A parabolic quantum dot with Rashba coupling in a magnetic field

An electron in the continuum plane has H = ½π² + 2r² + 0.25(σ_xπ_y − σ_yπ_x) − 0.1σ_z, with π = p + 1.5(−y, x) for a field B = 3, Pauli matrices σ and ħ = m = e = 1. Enclose E, the lowest level with J = L_z + σ_z/2 = 3/2.

Bounds, including intermediate ones, are rounded outwards (lower ones down, upper ones up). Relative gaps and percentages come from the printed numbers.

The Fock–Darwin frequencies are Ω = √(4 + 2.25) = 2.5 and Ω ± B/2 = 4 and 1. With n₊ and n₋ circular quanta, L_z = n₊ − n₋ and the energy is 2.5 + 4n₊ + n₋ − 0.1σ_z. The coupling raises n₊ while turning ↑ to ↓, with the squared element (0.25·4)²(n₊ + 1)/2.5 = 0.4(n₊ + 1), and raises n₋ while turning ↓ to ↑, with 0.025(n₋ + 1). The sector is a chain with energies aᵢ and bonds bᵢ from i to i + 1:
i | n₊, n₋, spin | aᵢ | bᵢ²
0 | 1, 0, ↑ | 6.4 | 0.8
1 | 2, 0, ↓ | 10.6 | 0.025
2 | 2, 1, ↑ | 11.4 | 1.2
3 | 3, 1, ↓ | 15.6 | 0.05
4 | 3, 2, ↑ | 16.4 | 1.6
5 | 4, 2, ↓ | 20.6 | 0.075

Read as a gauge field, the coupling costs 0.0625, and the diamagnetic inequality gives H ≥ 2 − 0.0625 − 0.1 = 1.8375. Completing a square on each mode instead leaves 2.5 − 0.1 − 0.1 for ↑ and 2.5 + 0.1 − 0.025 for ↓, so H ≥ 2.3.

Cutting the chain gives upper bounds. For lower bounds, Cauchy–Schwarz trades each bond b of the tail for shifts −w and −b²/w of its two sites. If the tail then stays above ε, there are at most as many levels below ε as negative pivots dᵢ = aᵢ − ε − bᵢ²/dᵢ₊₁.

Keep 3 sites, with w alternating between 0.13 and 0.005 from b₂ on. Site 3 becomes 15.6 − 0.005 − 1.2/0.13 ≥ 6.3642307, and site 4 becomes 16.4 − 0.13 − 0.05/0.005 ≥ 6.2700000. Every two sites these rise by 1.9 and 0. At ε = 6.2172595:
  d₂ = 5.1827405 − 0.13 ≈ 5.05274
  d₁ = 4.3827405 − 0.025/5.05274 ≈ 4.37779269
  d₀ = 0.1827405 − 0.8/4.37779269 ≈ 0.0000000057
With no negative pivots, E ≥ 6.2172595. The plain cut at ε = 6.2172645 has
  d₂ = 5.1827355
  d₁ = 4.3827355 − 0.025/5.182736 ≈ 4.37791179
  d₀ = 0.1827355 − 0.8/4.37791179 ≈ −0.000000023
With one negative pivot, E ≤ 6.2172645.

Keep 4 sites, with w alternating between 0.005 and 0.12 from b₃ on. Site 4 becomes 16.4 − 0.12 − 0.05/0.005 ≥ 6.2800000000, and site 5 becomes 20.6 − 0.005 − 1.6/0.12 ≥ 7.2616666666. Every two sites these rise by 0 and 1.7. At ε = 6.2172595854:
  d₃ = 9.3827404146 − 0.005 ≈ 9.377740415
  d₂ = 5.1827404146 − 1.2/9.377740415 ≈ 5.0547778195
  d₁ = 4.3827404146 − 0.025/5.0547778195 ≈ 4.377794598801
  d₀ = 0.1827404146 − 0.8/4.377794598801 ≈ 0.0000000000042
With no negative pivots, E ≥ 6.2172595854. The plain cut at ε = 6.2172595881 has
  d₃ = 9.3827404119
  d₂ = 5.1827404119 − 1.2/9.3827404 ≈ 5.054846007
  d₁ = 4.3827404119 − 0.025/5.054846007 ≈ 4.377794662818
  d₀ = 0.1827404119 − 0.8/4.377794662818 ≈ −0.000000000024
With one negative pivot, E ≤ 6.2172595881.

In exact arithmetic, with gaps relative to the oscillator energy 2.5:
sites | first w | lower | upper | relative gap | seconds
1 | 0.19 | 6.20 | 6.41 | 0.084 | 0.04
2 | 0.005 | 6.21725 | 6.21746 | 8.4e-5 | 0.04
3 | 0.13 | 6.2172595 | 6.2172645 | 2.0e-6 | 0.04
4 | 0.005 | 6.2172595854 | 6.2172595881 | 1.1e-9 | 0.04

The eigenstate's weights on sites 0 to 3 are about 0.95989, 0.04007, 3.9e-5 and 5.3e-7 (uncertified). They give ⟨σ_z⟩ ≈ 0.920. Second-order perturbation theory from site 0 gives 6.4 − 0.8/4.2 ≈ 6.20952, which is below the best lower bound by 0.31% of 2.5.

The lowest level at six values of J:
J | without the coupling | lower | upper
3/2 | 6.4 | 6.21725 | 6.21726
1/2 | 2.4 | 2.30672 | 2.30673
−1/2 | 2.6 | 2.56682 | 2.56683
−3/2 | 3.6 | 3.53626 | 3.53627
−5/2 | 4.6 | 4.50779 | 4.50780
−7/2 | 5.6 | 5.48102 | 5.48103
Of these, J = 1/2 is the lowest. Any other J has n₊ ≥ 2 or n₋ ≥ 4, so its quanta carry at least 4. Completing squares with a share 0.15 of that energy absorbs the coupling, and leaves at least 2.5 + 0.85·4 + min(−0.1 − 0.1/0.15, 0.1 − 0.025/0.15) ≥ 5.133, so J = 1/2 is the ground state.